A Delsarte–Yudin test of a regular simplex with 12 vertices with all antipodes as a ground state of exp(−r²) on S¹⁰

N = 24 classical particles lie on the unit sphere in ℝ¹¹, and r is the chord between two. The energy E sums exp(−r²) over all 276 pairs, and E₀ is its minimum. The candidate is the vectors in ℝ¹² with 1 entry 11 and 11 entries −1, normalized, in the hyperplane of zero sum, together with their negatives.

Bounds are rounded outwards (lower ones down, upper ones up). Unlike other decimals, differences from a bound (also as percentages) use its printed value.

Each has squared length 132. Moving j of the positive entries, in C(1, j) C(11, j) ways, lowers the dot product by 144j, so the inner product of the unit vectors is 1 − (12/11)j. The negatives repeat each count with the opposite sign.

With t = x·y = 1 − r²/2, a pair has f(t) = exp(2t − 2). The zonal polynomials of S¹⁰ are P₁ = t, P₂ = (11t² − 1)/10, P₃ = (13t³ − 3t)/10, P₄ = (65t⁴ − 26t² + 1)/40, … Decimals are calculated from unrounded values, and then rounded.
t | partners n | f | P₂ | P₃ | P₄
−1 | 1 | 0.018315639 | 1 | −1 | 1
−1/11 | 11 | 0.11283619 | −1/11 | 35/1331 | 289/14641
1/11 | 11 | 0.16232061 | −1/11 | −35/1331 | 289/14641
So E/N = ½ Σ n f = 1.5225202. The candidate's structure factors S_k = 1 + Σ n P_k are S₁ = 0, S₂ = 0, S₃ = 0, S₄ = 3240/1331, so it's a 3-design. Any configuration's S_k are sums of squares, and for h = Σ c_k P_k,
2E/N = 24c₀ − h(1) + Σ n (f − h) + Σ_(k≥1) c_k S_k.
A bound needs h ≤ f and c₁, c₂, … ≥ 0.

Interpolating f at its own −1, −1/11, −1/11, 1/11, 1/11 gives Newton coefficients 0.018315639, 0.1039726, 0.13386975, 0.11168301, 0.063581152, and h = 0.16131399 + 0.31244754 P₁ + 0.26958715 P₂ + 0.13926482 P₃ + 0.039126863 P₄. It proves E₀/N ≥ 1.47489, and misses the candidate by (c₄S₄)/2 ≈ 0.0476.

In an ideal 3-design, the 23 partners would have Σt = −1, Σt² = 13/11, Σt³ = −1. Gauss quadrature puts them at the roots of 66t² + 55t − 1, that is at −0.8511, 0.0178, with weights 1.62, 21.38. Let h touch f nearby. The divided differences of f at −4/5, −4/5, 0, 0 are
order 0: 0.027323722, 0.027323722, 0.13533528, 0.13533528
order 1: 0.054647445, 0.13501445, 0.27067057
order 2: 0.10045876, 0.16957014
order 3: 0.086389233
Newton's products expand as
t + 4/5 = 4/5 + P₁
(t + 4/5)² = 201/275 + (8/5) P₁ + (10/11) P₂
(t + 4/5)²t = 8/55 + (283/325) P₁ + (16/11) P₂ + (10/13) P₃
So h = 0.1570336 + 0.29060654 P₁ + 0.21698321 P₂ + 0.066453256 P₃. The slack f − h = (t + 4/5)²t² f⁽⁴⁾(ξ)/24 is nonnegative, like every derivative of f. Hence E₀/N ≥ (24c₀ − h(1))/2 ≈ (24 × 0.1570336 − 0.73107661)/2, and
1.51886 ≤ E₀/N ≤ 1.52253.

These bounds differ by 0.00367, which is 1.1% of the 0.340 saved over random positions. Of the slack, 18.6% comes from t = −1, 30.0% from t = −1/11 and 51.4% from t = 1/11. The best of 100 numerical descents has the candidate's energy, to 0.01% of the gap, so its optimality is left open here.

Lower degrees give 1.426 (degree 1, contacts at −0.043) and 1.511 (degree 2, contacts at −1, 0.008).